A moment hierarchy for spins 1 on a polyhedron of 9 quadrilaterals and 3 hexagons

All 17 sites have spin s = 1. H = Σ J Sᵢ·Sⱼ over 27 bonds:
J = 1 on the path 1–2–…–17, 1–4, 1–10, 2–13, 3–14, 5–14, 6–9, 7–14, 8–17, 11–16, 12–15, 14–17
It has 1.3×10⁸ states and 6 site symmetries. Enclose its ground-state energy E₀.

Bounds are rounded outwards (lower ones down, upper ones up). Gaps and percentages come from the printed bounds.

Luttinger–Tisza. As a matrix, J + diag(μ) ⪰ 0 for μ = 3 on {1…13,15,16,17} and 6 on {14}. Then H + ½Σ μSᵢ² is a sum of squares, and E₀ ≥ −½Σ μ s(s+1) = −½(16×3×2 + 6×2) ≥ −54.000. With s² instead, unentangled states have ⟨H⟩ ≥ −27.000.

Or split H into solvable pieces and their symmetry images, and add up the minima. S(A) sums the spins on the sites A:
  S₁₄·S(3,5,7,13,15,17) ≥ −1×(6 + 1) = −7
  S₂·S(1,3,13) ≥ −1×(3 + 1) = −4 [6 images]
  S₁₀·S(1,9,11) ≥ −1×(3 + 1) = −4
So E₀ ≥ −7 − 6×4 − 4 = −35. Luttinger–Tisza's optimum would make S₁₄·S(3,5,7,13,15,17) ≈ −12.0, below its minimum.

Singlets on 2–13, 3–14, 4–5, 6–9, 7–8, 10–11, 12–15, 16–17 give E₀ ≤ −8×2 = −16.

Matrix-product states of spin 1 keeping 10, 30, 100 and 300 multiplets (9 s) certify E₀ ≤ −32.774, −33.103, −33.151 and −33.153. From below, minimize ⟨H⟩ over moments that obey ⟨O†O⟩ ≥ 0 for O in a growing span of operators, and two commutator conditions that any ground state meets. Quadratics are Sᵢ·Sⱼ, Sᵢ×Sⱼ and the symmetric traceless tensors SᵢᵃSⱼᵇ (also with i = j). Gaps are relative to the best trial energy, −33.153:
  the identity and the 17 spins, which is Luttinger–Tisza with the best μ (31 moments, <0.1 s): E₀ ≥ −54.000, gap 63%
  + quadratics on the 27 bonds (300 moments, 0.1 s): E₀ ≥ −34.204, gap 3.2%
  + quadratics on 72 pairs within distance 2 (1141 moments, 0.8 s): E₀ ≥ −33.560, gap 1.2%
  + quadratics on all 136 pairs (1682 moments, 4 s): E₀ ≥ −33.397, gap 0.74%
  + ⟨[H, Sᵢ·Sⱼ×Sₖ]⟩ = 0 (1682 moments, 5 s): E₀ ≥ −33.394, gap 0.73%
  + ⟨[O†, [H, O]]⟩ ≥ 0 (1682 moments, 13 s): E₀ ≥ −33.353, gap 0.60%
So −1.9620 ≤ E₀/17 ≤ −1.9501. Entanglement gains at least −27 + 33.153 = 6.153, and the enclosure's width, 0.2, is 3.3% of that.

The quadratics gain 20.603 in reaching −33.397. That bound falls to −34.866 (7% of the gain lost) without Sᵢ·Sⱼ, falls to −40.449 (34% of the gain lost) without Sᵢ×Sⱼ and falls to −33.400 (under 1% of the gain lost) without the tensors.

Uncertified mean ⟨Sᵢ·Sⱼ⟩ in the last relaxation (trial state in brackets), for 42 of the 136 pairs:
  distance 1: −1.257 (−1.250) on 6 pairs like 1–2, −1.240 (−1.228) on 3 pairs like 1–10, −1.306 (−1.295) on 6 pairs like 2–3, −1.270 (−1.261) on 6 pairs like 2–13, −1.097 (−1.097) on 3 pairs like 3–14, −1.115 (−1.113) on 3 pairs like 5–14
  distance 2: 0.948 (0.951) on 3 pairs like 1–3
  distance 3: −0.776 (−0.803) on 6 pairs like 1–6
  distance 4: 0.756 (0.779) on 6 pairs like 1–7
The pieces' gap of 5.6% arises as the trial state's unrounded correlations give S₁₄·S(3,5,7,13,15,17) ≈ −6.63 against −7, S₂·S(1,3,13) ≈ −3.81 against −4 and S₁₀·S(1,9,11) ≈ −3.68 against −4.

With ⟨H⟩ at most the trial energy, quadratics and commutators certify that in any ground state ⟨Sᵢ·Sⱼ⟩, averaged over the 3 pairs like 3–14, is in [−1.158, −1], out of [−2, 1]. Likewise 1.6 ≤ S(S+1) ≤ 3.3, so the total spin is 1. As no loop is frustrated, Lieb–Mattis agrees.